LiHe⁴⁺ at a bond length of 0.6: a lower bound from the local energy, built term by term

An electron moves around two fixed nuclei on the z axis: A, of charge 3, at z = −0.3, and B, of charge 2, at z = 0.3. Its distances are a from A and b from B. E is the ground-state energy. In atomic units, without the constant Coulomb energy between A and B,
  H = −∇²/2 + V, with V = −3/a − 2/b.
A large variational calculation gives E ≈ −8.03604 (computed), and the continuum starts at 0. The task is to prove a lower bound without a basis set.

Use the prolate spheroidal coordinates λ = 5(a + b)/3 and μ = 5(a − b)/3, and let p = λ² − μ², so that λ ≥ 1, −1 ≤ μ ≤ 1 and V = 10μ/(3p) − 50λ/(3p). The lowest state is unique and has no nodes, so it is a function of λ and μ. With Δ = ∇²,
  |∇λ|² = 100(λ² − 1)/(9p), |∇μ|² = 100(1 − μ²)/(9p), ∇λ·∇μ = 0, Δλ = 200λ/(9p), Δμ = −200μ/(9p).

The local energy of φ = exp(−S) is
  W = Hφ/φ = V + ΔS/2 − |∇S|²/2.
For any state ψ of this form, integration by parts gives ⟨ψ|H − W|ψ⟩ = ∫|∇ψ − ψ∇φ/φ|²/2 ≥ 0, so E ≥ inf W (Barta's inequality). Here S must be finite inside the region. It may have cusps, but no kink across a surface, which would add a delta function to W. W is concave in the coefficients of S, so optimizing them is a convex problem with one constraint for each configuration, and only a few constraints are active. Adding a multiple of f to S changes W at the rate Δf/2 − ∇S·∇f. It can raise the best bound by at most its coefficient times the sum of these rates, weighted by the active constraints' Lagrange multipliers. Limits are for ε → 0⁺. Where W diverges, the constraint is that its leading coefficient is not negative, and the rates are those of that coefficient. The rates use the printed coefficients. Multipliers and optimized values are only computed. The multipliers add up to 1, apart from those where W diverges, and negligible ones are left out. “Proved” means that W ≥ the bound, with its denominators cleared, was verified rigorously for all configurations by Bernstein subdivision. Proved bounds are rounded down, and the gaps and their percentages come from the bounds and E as printed.

Start with S = αλ + βμ, for which
  W = −50α²(λ² − 1)/(9p) − 50β²(1 − μ²)/(9p) + 50(2α − 3)λ/(9p) + 10(3 − 10β)μ/(9p).
With β = 0.3 and α = 1.5, E ≥ −12.5 is proved, which leaves a gap of 4.5 to the computed E.
At the optimum, the active constraints are:
  (1) λ = 3, μ = 1 (on the axis, 0.60 from B): W = −50α²/9 + 25α/6 − 25β/18 − 35/6, multiplier 1
  (2) λ = 1, μ = ε − 1 (at A): εW → 50α/9 + 50β/9 − 10, multiplier 1.2
  (3) λ = 1 + ε, μ = 1 (at B): εW → 50α/9 − 50β/9 − 20/3, multiplier 1
Constraint (1) lies on μ = 1, where
  W = −50α²/9 + 10(3 − 10β)/(9(λ² − 1)) + 50(2α − 3)λ/(9(λ² − 1)).

Each new term comes from a scan of simple ones, with constants sized from the variational wave function. Every candidate in turn is added, with all the coefficients roughly optimized, and one is picked by how much of the gap it closes, with a penalty for a long Δf. The other candidates shown are sampled afterwards, favouring those that gain, but leaving out any that beat it or nearly tie. Pairs of the candidates shown are tried too, though some may be skipped. A pair is kept only if it looks clearly better than those tried that include the term picked and have no tiny coefficient. The search also tries dropping a term that it added earlier, or changing any constant in it. These tries are reported only when they are adopted.

Round 1. About 35 candidates are tried for a term γf, including these:
  f = ln(1.5 − μ), Δf = (200μ/(1.5 − μ) − 100(1 − μ²)/(1.5 − μ)²)/(9p).
  f = μ²/λ, Δf = 200(1/λ − μ²/λ³ − 3μ²/λ)/(9p).
  f = μ², Δf = 200(1 − 3μ²)/(9p).
  f = λ/(2 + λ), Δf = 400(1 + 2λ)/(9(2 + λ)³(λ² − μ²)).
  f = λ², Δf = 200(3λ² − 1)/(9p). It makes ε²W → −200γ²/9 at λ = 1/ε + 1, μ = 0, so γ = 0.
  f = ln(4 − μ), Δf = (200μ/(4 − μ) − 100(1 − μ²)/(4 − μ)²)/(9p).
  f = λμ, Δf = 0.
With all the coefficients optimized again:
  f | rates at (1), (2), (3) | weighted sum | best γ | bound
  ln(1.5 − μ) | 2.8, −2.2, 11 | 11 | 1.0 | −9.0
  μ²/λ | 0.87, −17, −17 | −37 | −0.34 | −9.4
  μ² | −2.8, −11, −11 | −27 | −0.23 | −8.4
  λ/(2 + λ) | −1.2, 1.2, 1.2 | 1.4 | no gain (meaning under about 1% of what is left to gain)
  ln(4 − μ) | 0.46, −1.1, 1.9 | 1.0 | 7.5 | −8.3
  λμ | −17, 0, 0 | −17 | no gain
Keep ln(4 − μ), so that S = αλ + βμ + γ ln(4 − μ).
With γ = 7.5, β = 2.238 and α = 1.1, E ≥ −8.27 is proved, which leaves a gap of 0.23.
At the optimum, the active constraints are:
  (1) λ = 1.55, μ = −0.74 (0.24 from A): multiplier 0.54
  (2) λ = 1.55, μ = 0.52 (0.31 from B): multiplier 0.46

Round 2. About 35 candidates are tried for a term δf, including these:
  f = 1/λ, Δf = −200/(9λ³p).
  f = ln(λ), Δf = 100(1/λ² + 1)/(9p).
  f = ln(10 + λ² − μ²), Δf = (400(λ² − μ² − λ⁴ + μ⁴)/(10 + λ² − μ²)² − 200(2 − 3λ² − 3μ²)/(10 + λ² − μ²))/(9p).
  f = μ³, Δf = 200(μ − 2μ³)/(3p).
  f = λ/(2 + λ).
With all the coefficients optimized again:
  f | rates at (1), (2) | weighted sum | best δ | bound
  1/λ | 2.2, 1.9 | 2.1 | 0.053 | −8.155
  ln(λ) | −1.7, −1.5 | −1.6 | −0.084 | −8.126
  ln(10 + λ² − μ²) | 0.51, 0.31 | 0.42 | 0.35 | −8.125
  μ³ | −1.7, 3.5 | 0.69 | no gain
  λ/(2 + λ) | −0.37, −0.32 | −0.35 | −0.44 | −8.101
Keep λ/(2 + λ), so that S = αλ + βμ + γ ln(4 − μ) + δλ/(2 + λ).
With δ = −0.44, γ = 7.3, β = 2.187 and α = 1.1794, E ≥ −8.104 is proved, which leaves a gap of 0.068.
At the optimum, the active constraints are:
  (1) λ = 1.92, μ = −0.74 (0.35 from A): multiplier 0.62
  (2) λ = 1.84, μ = 0.51 (0.40 from B): multiplier 0.2
  (3) λ = 1.02, μ = 0.5 (0.16 from B): multiplier 0.13
  (4) λ = 1.02, μ = −0.74 (0.084 from A): multiplier 0.05

Round 3. About 30 candidates are tried for a term ηf, including these:
  f = λ². It makes ε²W → −200η²/9 at λ = 1/ε + 1, μ = 0, so η = 0.
  f = μ²/(1 + μ²), Δf = (200(1 − 3μ²)/(1 + μ²) + 200(7μ⁴ − 5μ²)/(1 + μ²)² + 800(μ⁴ − μ⁶)/(1 + μ²)³)/(9p).
  f = μ⁵, Δf = 1000(2μ³ − 3μ⁵)/(9p).
  f = ln(3 + λ² − μ²), Δf = (400(λ² − μ² − λ⁴ + μ⁴)/(3 + λ² − μ²)² − 200(2 − 3λ² − 3μ²)/(3 + λ² − μ²))/(9p).
  f = ln(3 + λ²), Δf = (200(3λ² − 1)/(3 + λ²) + 400(λ² − λ⁴)/(3 + λ²)²)/(9p).
  f = λ/(0.5 + λ), Δf = 400(2 + λ)/(9(1 + 2λ)³(λ² − μ²)).
With all the coefficients optimized again:
  f | rates at (1), (2), (3), (4) | weighted sum | best η | bound
  μ²/(1 + μ²) | −1.3, −1.0, −3.8, −8.0 | −1.9 | −0.020 | −8.069
  μ⁵ | −4.1, 2.8, 11, −26 | −1.9 | −0.0024 | −8.097
  ln(3 + λ² − μ²) | −2.7, −2.0, 6.4, 13 | −0.59 | −0.0071 | −8.101
  ln(3 + λ²) | −2.4, −1.8, 7.0, 11 | −0.39 | −0.0075 | −8.100
  λ/(0.5 + λ) | −0.67, −0.60, 2.9, 4.6 | 0.072 | 0.021 | −8.101
Keep μ²/(1 + μ²), so that S = αλ + βμ + γ ln(4 − μ) + δλ/(2 + λ) + ημ²/(1 + μ²).
With η = −0.02, δ = −0.44, γ = 6.91, β = 2.0957 and α = 1.1755, E ≥ −8.07 is proved, which leaves a gap of 0.034.
At the optimum, the active constraints are:
  (1) λ = 1.92, μ = 0.02 (0.57 from B): multiplier 0.57
  (2) λ = 1.91, μ = −0.88 (0.31 from A): multiplier 0.27
  (3) λ = 1.03, μ = 0.53 (0.15 from B): multiplier 0.13
  (4) λ = 1.03, μ = −0.88 (0.045 from A): multiplier 0.03

Round 4. About 25 candidates are tried for a term ζf, including these:
  f = λ/(0.5 + λ).
  f = ln(3 + λ²).
  f = μ²/(0.3 + μ²), Δf = (200(1 − 3μ²)/(0.3 + μ²) + 200(7μ⁴ − 5μ²)/(0.3 + μ²)² + 800(μ⁴ − μ⁶)/(0.3 + μ²)³)/(9p).
  f = μ²/λ.
  f = ln(1.5 − μ).
With all the coefficients optimized again:
  f | rates at (1), (2), (3), (4) | weighted sum | best ζ | bound
  λ/(0.5 + λ) | −0.56, −0.72, 2.8, 7.7 | 0.081 | 0.021 | −8.068
  ln(3 + λ²) | −2.0, −2.5, 7.1, 19 | −0.32 | −0.0079 | −8.068
  μ²/(0.3 + μ²) | 9.8, −1.7, −17, −17 | 2.4 | 0.0014 | −8.067
  μ²/λ | 1.5, −0.12, −2.2, −65 | −1.4 | no gain
  ln(1.5 − μ) | 0.0832, −1.25, 3.31, −12.6 | −0.24 | −0.093 | −8.048
Keep ln(1.5 − μ), so that S = αλ + βμ + γ ln(4 − μ) + δλ/(2 + λ) + ημ²/(1 + μ²) + ζ ln(1.5 − μ).
With ζ = −0.093, η = −0.0174, δ = −0.445, γ = 7.41, β = 2.1673 and α = 1.1741, E ≥ −8.0483 is proved, which leaves a gap of 0.012.
At the optimum, the active constraints are:
  (1) λ = 1.92, μ = −0.07 (0.56 from A): multiplier 0.5092
  (2) λ = 1.92, μ = 0.68 (0.37 from B): multiplier 0.31
  (3) λ = 1.03, μ = −0.76 (0.081 from A): multiplier 0.12
  (4) λ = 1.91, μ = −0.77 (0.34 from A): multiplier 0.05
  (5) λ = 1, μ = −0.1 (between A and B, 0.27 from A): multiplier 0.01
  (6) λ = 1.03, μ = 1 (on the axis, 0.0090 from B): multiplier 0.0007
  (7) λ = 1, μ = 0.7 (between A and B, 0.090 from B): multiplier 0.0001

Round 5. Try other constants in the term μ²/(1 + μ²), written as μ²/(k + μ²):
  k = 0.2: −8.0647
  k = 0.5: −8.0547
  k = 3: −8.0436
  k = 5: −8.0496
Keep k = 3, so that S = αλ + βμ + γ ln(4 − μ) + δλ/(2 + λ) + ημ²/(3 + μ²) + ζ ln(1.5 − μ).
With ζ = −0.064, η = −0.107, δ = −0.446, γ = 6.55, β = 1.97005 and α = 1.1738, E ≥ −8.0439 is proved, which leaves a gap of 0.0079.
At the optimum, the active constraints are:
  (1) λ = 1.92, μ = −0.35 (0.47 from A): multiplier 0.4988
  (2) λ = 1.91, μ = 0.74 (0.35 from B): multiplier 0.34
  (3) λ = 1.03, μ = −0.35 (0.20 from A): multiplier 0.11
  (4) λ = 1.03, μ = −0.86 (0.051 from A): multiplier 0.05
  (5) λ = 2, μ = −0.9 (0.33 from A): multiplier 0.001
  (6) λ = 1.03, μ = 1 (on the axis, 0.0090 from B): multiplier 0.0002

Round 6. About 25 candidates are tried for a term κf, including these:
  f = μ⁵.
  f = μ²/(0.3 + μ²).
  f = μ³.
  f = ln(3 + λ² − μ²).
  f = μ²/(0.1 + μ²), Δf = (200(1 − 3μ²)/(0.1 + μ²) + 200(7μ⁴ − 5μ²)/(0.1 + μ²)² + 800(μ⁴ − μ⁶)/(0.1 + μ²)³)/(9p).
With all the coefficients optimized again:
  f | rates at (1), (2), (3), (4), (5), (6) | weighted sum | best κ | bound
  μ⁵ | −1.2, 2.6, −4.6, 7.1, 3.9, −910 | −0.044 | no gain
  μ²/(0.3 + μ²) | −0.34, −2.7, −1.3, −16, −1.5, −65 | −2.0 | −0.00032 | −8.0432
  μ³ | −3.0, −0.78, −11, 29, 4.7, −550 | −1.6 | −0.0024 | −8.0418
  ln(3 + λ² − μ²) | −2.6, −2.3, 3.0, 29, −2.9, 240 | −0.25 | no gain
  μ²/(0.1 + μ²) | −6.2, −1.9, −23, −9.0, −0.79, −30 | −6.7 | −0.00013 | −8.0427
Keep μ³, so that S = αλ + βμ + γ ln(4 − μ) + δλ/(2 + λ) + ημ²/(3 + μ²) + ζ ln(1.5 − μ) + κμ³.
With κ = −0.0024, ζ = −0.09, η = −0.085, δ = −0.447, γ = 6.9884, β = 2.063 and α = 1.1738, E ≥ −8.042 is proved, which leaves a gap of 0.0060.

In all, S = 1.1738λ + 2.063μ + 6.9884 ln(4 − μ) − 0.447λ/(2 + λ) − 0.085μ²/(3 + μ²) − 0.09 ln(1.5 − μ) − 0.0024μ³
gives E ≥ −8.042. The gap is 0.13% of the first one, and 0.074% of the binding energy. Optimized, all the terms give −8.0418, and leaving out one that was added earlier would give:
  without ln(4 − μ): −8.103
  without λ/(2 + λ): −8.196
  without μ²/(3 + μ²): −8.059
  without ln(1.5 − μ): −8.0498